Error bounds on the electric field gradient at As in arsine

Arsine, AsH₃, has three equal bonds from As, spaced evenly about the z axis at the polar angle ∠HAsz, one of them in the yz plane. It has As–H = 1.53 Å and ∠HAsz = 56°. Ĥ is the Coulomb Hamiltonian of 8 electrons (28 more are frozen) in 7 orbitals: 7a₁² 5e⁴ 8a₁² of Hartree–Fock (RHF) in cc-pVDZ, and the 3 virtual combinations closest to the STO-3G space. Its rounded integrals define a finite-basis problem, not the continuum one. Energies are in mEh, with totals counted from E(RHF) = −2235.898 Eh. The Fock levels are 7a₁ −829 (68% on As), 5e −491 (57% on H), 8a₁ −381 (84% on As), 6e 324 (57% on As) and 9a₁ 477 (52% on H). Percentages are uncertified weights of orbitals on sets of like atoms and, below, of vectors in excitations i → a of the RHF determinant (only the largest are listed).

ψ is the lowest of 260 ¹A′ states (in Cs), and A is the electric field gradient at As, Σq(3z² − r²)/r⁵ over all other charges q, about that nucleus (in a.u.). Operators are projected on these states. Atomic orbitals are the valence STO-3G functions, projected on the active orbitals and Löwdin-orthogonalized. Enclose ⟨A⟩ in ψ from the means E, a and standard deviations σ, Δ of Ĥ, A in trial states φ: the normalized Møller–Plesset wavefunctions through a given order. A sharp floor under the second level may be used. Bounds are rounded outwards. Widths are taken from the printed bounds; other table entries, intermediate steps and diagnostics use unrounded values.

As an exception, ratios quoted in the text come from the printed numbers. Bounds on sin θ and the margin after ± are rounded up, and the worst-case cos θ down.

The one-electron matrix of A has the rounded eigenvalues −8.32, −0.002, 0.0003, 0.004 (×2), 4.67 (×2), and the nuclei and frozen electrons add −0.13. Filling the unrounded ones from either end with 4 pairs gives A₋ = −16.8 ≤ A ≤ A₊ = 18.6. Shell by shell, RHF gives −0.127 (nuclei and frozen electrons) − 2×0.169 (7a₁) + 4×1.386 (5e) − 2×3.684 (8a₁) ≈ −2.29. The determinant's Δ² = 2×4.06² (8a₁ → 9a₁) + 4×2.13² (5e → 6e) + 2×0.869² (7a₁ → 9a₁) ≈ 7.25², and its σ² = 239² is 30% 5e² → 6e², 13% 7a₁ 5e → 6e 9a₁ and 10% 5e 8a₁ → 6e 9a₁. The second ¹A′ level (84% 8a₁ → 6e), rounded down, is β = 373. A verified Cholesky factorization of Ĥ − β plus a rank-one term proves that only ψ lies below it (this step needs the whole matrix, and is not timed below).

Write ψ = φ cos θ + χ sin θ, with χ ⊥ φ. Any admixture of levels above β adds to the spread of φ's energy, so (Temple, Eckart) tan θ ≤ σ/(β − E), which for order 1 is 88.32/(373 + 42.2): at worst, sin θ = 0.2081 and cos θ = 0.9781. If B ⪰ 0 has mean b in φ, Cauchy–Schwarz gives ⟨B⟩ ≥ ⟨ψ|B|φ⟩²/b ≥ (b cos θ − Δ sin θ)²/b for a positive bracket (Weinhold). Here a = −2.24 and Δ = 7.213. For B = A + 16.8 the bracket is 14.56×0.9781 − 7.213×0.2081 = 12.74, so ⟨A⟩ ≥ −16.8 + 12.74²/14.56 ≈ −5.7. For B = 18.6 − A the bracket is 20.84×0.9781 − 7.213×0.2081 = 18.88, so ⟨A⟩ ≤ 18.6 − 18.88²/20.84 ≈ 1.5. Without Δ, the bound a ± (A₊ − A₋) sin θ = −2.24 ± 7.37 is 2.0 times as wide.

The same steps for each trial state, with the milliseconds taken to find it, give:
φ | dimension | ms | E | σ | a | Δ | sin θ ≤ | lower | upper
RHF | 1 | <0.1 | 0.0 | 239 | −2.29 | 7.25 | 0.540 | −12.1 | 9.7
order 1 | 51 | 0.2 | −42.2 | 88.3 | −2.24 | 7.21 | 0.209 | −5.7 | 1.5
order 2 | 222 | 0.2 | −48.0 | 38.3 | −2.13 | 7.21 | 0.0907 | −3.6 | −0.6
order 3 | 260 | 0.3 | −49.0 | 17.5 | −2.06 | 7.21 | 0.0415 | −2.7 | −1.4
order 4 | 260 | 0.3 | −49.2 | 8.06 | −2.02 | 7.20 | 0.0191 | −2.30 | −1.73
order 6 | 260 | 0.4 | −49.2 | 1.70 | −1.99 | 7.20 | 0.00402 | −2.05 | −1.92
order 8 | 260 | 0.5 | −49.2 | 0.353 | −1.981 | 7.20 | 0.000836 | −1.993 | −1.968

The RHF value, −2.2872, is first excluded by order 6, and order 8 proves that correlation in this space raises ⟨A⟩ by 0.294 to 0.320 a.u. ⟨A⟩ is negative, as order 2 is the first to prove. The width at order 8 is 8.1% of 0.308, the distance from RHF's −2.287 to the uncertified true −1.979.

Diagonalization (uncertified) gives E₀ = −49.25 and ⟨A⟩ = −1.9792, and locates the slack. For some of the trial states, the table compares the bound on sin θ that an exact E₀ would allow with the true value, and then shows what the error χ is made of and how much it changes ⟨A⟩:
φ | E − E₀ | Eckart's √((E − E₀)/(β − E₀)) | true sin θ | χ | cosine of χ and (A − a)φ | linear term, sin 2θ ⟨χ, Aφ⟩ | ⟨A⟩ − a
order 1 | 7.0 | 0.13 | 0.082 | 85% doubles | 0.21 | 0.25 | 0.26
order 2 | 1.3 | 0.055 | 0.035 | 71% doubles | 0.29 | 0.15 | 0.15
order 3 | 0.24 | 0.024 | 0.015 | 60% doubles | 0.35 | 0.078 | 0.078
order 4 | 0.049 | 0.011 | 0.0068 | 53% doubles | 0.39 | 0.038 | 0.039
order 6 | 0.0021 | 0.0023 | 0.0014 | 46% doubles | 0.42 | 0.0084 | 0.0084

At order 2, the bound on sin θ is 2.6 times the truth: it allows for an error only 422 above E₀, while the root-mean-square excitation is 1100. For order 2, (A − a)φ is 96% singles and χ mainly doubles, and taking the two as parallel overstates the linear term 3.4-fold.

With order 8's sin θ ≤ 0.000836, other observables are bounded too:
observable | range | RHF | a | Δ | lower | upper
valence s population of As, the number of electrons in that atomic orbital | [0, 2] | 1.681 | 1.6920 | 0.508 | 1.6911 | 1.6929
mean square charge of As, (n − 5)², where n counts the electrons in its valence atomic orbitals | [0, 9] | 1.5381 | 1.1587 | 1.58 | 1.1560 | 1.1614

Varying ∠HAsz, with new orbitals, order 8 gives:
∠HAsz | β − E | σ | sin θ ≤ | range | a | Δ | lower | upper
56° | 422 | 0.353 | 0.000836 | [−16.8, 18.6] | −1.981 | 7.20 | −1.993 | −1.968
65° | 415 | 0.394 | 0.000948 | [−14.8, 19.3] | −2.303 | 6.63 | −2.316 | −2.290
75° | 313 | 0.561 | 0.00180 | [−12.4, 19.9] | −2.830 | 5.77 | −2.851 | −2.809
85° | 220 | 0.729 | 0.00332 | [−10.3, 20.1] | −3.821 | 4.52 | −3.851 | −3.790

So ⟨A⟩ falls at each step from 56° to 85°.